7 repelling beads joined by 7 springs

Classical beads a to g move in three dimensions. Each of the springs ab, bc, bd, be, bf, bg, de has the energy r²/2, and each of the 21 pairs of beads adds 1/r, r being their distance. Springs can cross. Enclose the lowest energy E₀.

Bounds are rounded outwards (lower ones down, upper ones up), the best c down, and energies in other dimensions up. Unless stated otherwise, gaps come from the printed bounds.

For any w > 0, 1/r ≥ m(w) − wr²/2 with m = (3/2)w^(1/3), and equality at w = 1/r³. Giving each pair a weight w leaves Σ m(w) plus a quadratic form in the positions, with the matrix Ω = L − L(w), where L is the springs' graph Laplacian and L(w) that of the weights. So Ω ⪰ 0 proves E₀ ≥ Σ m(w).

Equal weights. The degrees are 1, 6, 1, 2, 2, 1, 1, and det(λ − L) = λ(λ − 1)⁴(λ − 3)(λ − 7). Its lowest nonzero root, 1, must cover the eigenvalue 7w of L(w), so w = 0.1428 (rounded down) and E₀ ≥ 16.46.

Paths. There are 7, 14 pairs at graph distances D = 1, 2. Try w = c/D³. By Cauchy–Schwarz a pair's r² is at most D times the sum of r² along a shortest path, so it loads each spring there by c/D², shared equally among such paths. The loads, divided by c, are
ab bc bf bg: 1 + 5/4 = 2.25
bd be: 1 + 4/4 = 2
de: 1
Loads up to 1 keep Ω ⪰ 0, so c ≈ 0.4444. The unrounded c gives m ≈ 1.1447, 0.5724 and E₀ ≥ 16.02. Testing Ω directly allows c = 0.5714, for 17.42.

Free weights. E is convex in the Gram matrix of the beads, so its minimum in 6 dimensions is easy to find, and its unrounded distances give the best w, here rounded down.
pairs | D | r | w | m | r in 3D
ab bc bf bg | 1 | 1.384 | 0.377 | 1.0836 | 1.39–1.40
bd be | 1 | 1.294 | 0.461 | 1.1588 | 1.30
de | 1 | 0.974 | 1.08 | 1.5390 | 0.96
ac af ag cf cg fg | 2 | 2.095 | 0.108 | 0.7143 | 1.86–2.74
ad ae cd ce df dg ef eg | 2 | 2.199 | 0.094 | 0.6820 | 2.07–2.57
Ω has the diagonal 0.111, 3.57, 0.111, 0.083, 0.083, 0.111, 0.111, and exact elimination finds only the positive pivots 0.111, 0.07, 0.002, 0.002, 0.0004, 0.002. So E₀ ≥ 17.93. Weights of 14 digits (<0.01 s) give 17.94, and with the best of 150 descents in 3D,
17.94 ≤ E₀ ≤ 18.10.

Relative to the upper bound, the gap is 9.1% with equal weights, 11% with paths, 3.8% with the best c and 0.88% with free weights. The relaxed optimum spans 5 dimensions (numerically), with Σx² = 3.94, 2.20, 2.20, 2.20, 0.475 along its principal axes. The trial has Σx² = 4.31, 3.76, 3.06. Of the gap, from unrounded values, under 0.1% is the quadratic form Ω, and the tangents lose over 99.9%, led by the rows of ac (67.9%) and ad (31.6%). The best energies found in 1D (22.89) and in 2D (18.60) obey the same bound.